Bounds on BH₃⁶⁺ (regular tetrahedron, R = 0.8 bohr) carried over from other molecules

Two electrons move in the continuum around fixed nuclei: B, H(1), H(2) and H(3) form a regular tetrahedron of edge R, where R = 0.8. In atomic units Ĥ = h₁ + h₂ + 1/r₁₂, with h = −∇²/2 − 5/r_B − 1/r_H(1) − 1/r_H(2) − 1/r_H(3). Energies omit the nuclear repulsion, 3·1/0.8 + 3·5/0.8 = 22.5. The point group is C3v, with B at (0, 0, 0.24), H(1) at (0.46, 0, −0.41), H(2) at (−0.23, 0.40, −0.41) and H(3) at (−0.23, −0.40, −0.41). How well do certified results for other charges and sizes bound the energy E of its lowest singlet and triplet, with no new integral?

Bounds are rounded outwards (lower ones down, upper ones up), with L/κ and its weighted sum rounded down and the cost of missing charge up. Percentages come from the printed numbers.

Let another molecule have the certified lower bound L, and fit on some of these centres when enlarged κ times. Scaling gives κT − ΣZ/r + 1/r₁₂ ≥ L/κ with its charges Z, where T is the kinetic energy. Averaging over equivalent placings shares those charges out. From a library of solved molecules of comparable charge and size, a linear program picks some, with weights w that use no more repulsion than Ĥ has (Σw ≤ 1), and leave a share t = 1 − Σwκ ≥ 0 of T. If charges totalling z are missing once w is rounded down, they and tT are bounded like a hydrogenic atom, which costs z²/t for singlets and 5z²/(8t) for triplets. Then E is at least Σ wL/κ less that cost. Each row names a molecule, its charges and the centres that it is put on, and κ is the first two centres' distance here over that in the molecule (rounded up if irrational). The linear program is run with molecules of up to two, three and then four centres, and a run is left out if it closes under a tenth of the remaining gap to the direct upper bound below.

singlets of diatomics | L | κ | Z at B | Z at H(1) | L/κ | w
BLi⁶⁺ (5, 3) on B, H(1) | −29.883 | 0.8/0.8 = 1 | 5 | 1 | −29.883 | 1
weighted sum |  | 1 | 5 | 1 | −29.8830 | 1

No charge is missing, so E ≥ −29.8830.

singlets of up to three centres | L | κ | Z at B | Z at H(1) | L/κ | w
BHe⁵⁺ (5, 2) on B, H(1) | −27.147 | 0.8/0.8 = 1 | 5 | 2/3 | −27.147 | 0.5
BHe₂⁷⁺ (5, 2, 2) on B, H(1), H(2) | −32.353 | 0.8/0.8 = 1 | 5 | 4/3 | −32.353 | 0.5
weighted sum |  | 1 | 5 | 1 | −29.7500 | 1

No charge is missing, so E ≥ −29.7500. From above, the library's best singlet trial function for this shape, that of LiH₃⁴⁺ (3, 1, 1, 1) on B, H(1), H(2), H(3), with κ = 8/15, has T ≤ 7.029, 1/r₁₂ ≤ 1.509 and Σ1/r ≥ 5.216 at B and 1.428 at H(1)/H(2)/H(3), so E ≤ 7.029/(8/15)² + (1.509 − 5·5.216 − 3·1.428)/(8/15) ≤ −29.391.

triplets of diatomics | L | κ | Z at B | Z at H(1) | L/κ | w
BLi⁶⁺ (5, 3) on B, H(1) | −25.071 | 0.8/0.8 = 1 | 5 | 1 | −25.071 | 1
weighted sum |  | 1 | 5 | 1 | −25.0710 | 1

No charge is missing, so E ≥ −25.0710.

triplets of up to three centres | L | κ | Z at B | Z at H(1) | L/κ | w
LiH₂³⁺ (3, 1, 1) on B, H(1), H(2) | −8.591 | 0.8/1.25 = 0.64 | 3 | 2/3 | −13.424 | 0.454
BH₂⁵⁺ (5, 1, 1) on B, H(1), H(2) | −19.322 | 0.8/1 = 0.8 | 5 | 2/3 | −24.153 | 0.045
BHe₂⁷⁺ (5, 2, 2) on B, H(1), H(2) | −26.470 | 0.8/0.8 = 1 | 5 | 4/3 | −26.470 | 0.5
weighted sum |  | 0.82656 | 4.087 | 1499/1500 | −20.4164 | 0.999

With z = 0.913 + 3·1/1500 and t = 0.17344, E ≥ −20.4164 − 3.0170 = −23.4334.

triplets of up to four centres | L | κ | Z at B | Z at H(1) | L/κ | w
LiH₃⁴⁺ (3, 1, 1, 1) on B, H(1), H(2), H(3) | −9.688 | 0.8/1.5 = 8/15 | 3 | 1 | −18.165 | 0.686
BeH₃⁵⁺ (4, 1, 1, 1) on B, H(1), H(2), H(3) | −16.893 | 0.8/0.8 = 1 | 4 | 1 | −16.893 | 0.313
weighted sum |  | 10183/15000 | 3.31 | 0.999 | −17.7487 | 0.999

With z = 1.69 + 3·0.001 and t = 4817/15000, E ≥ −17.7487 − 5.5784 = −23.3271. From above, the library's best triplet trial function for this shape, that of LiH₃⁴⁺ (3, 1, 1, 1) on B, H(1), H(2), H(3), with κ = 8/15, has T ≤ 6.186, 1/r₁₂ ≤ 0.689 and Σ1/r ≥ 3.821 at B and 1.698 at H(1)/H(2)/H(3), so E ≤ 6.186/(8/15)² + (0.689 − 5·3.821 − 3·1.698)/(8/15) ≤ −22.333.

Solving this system directly shows the losses. In brackets is each bound's distance from the direct upper bound, relative to the ionization energy (the ion's ground energy, from a separate trial function, less this level's upper bound: −16.299 + 29.651 = 13.352 for ¹A₁, −16.299 + 22.807 = 6.508 for ³A₁):

spin | direct enclosure | direct, without electron repulsion | carried lower bounds | carried upper bound
singlet | [−29.6516575, −29.6516086] | −32.602 (22%) | −29.8830 (1.7%), −29.7500 (0.74%) | −29.391 (2.0%)
triplet | [−22.807543, −22.807014] | −24.038 (19%) | −25.0710 (35%), −23.4334 (9.6%), −23.3271 (8.0%) | −22.333 (7.3%)

The carried bounds alone put the triplet at least 6.0639 above the singlet.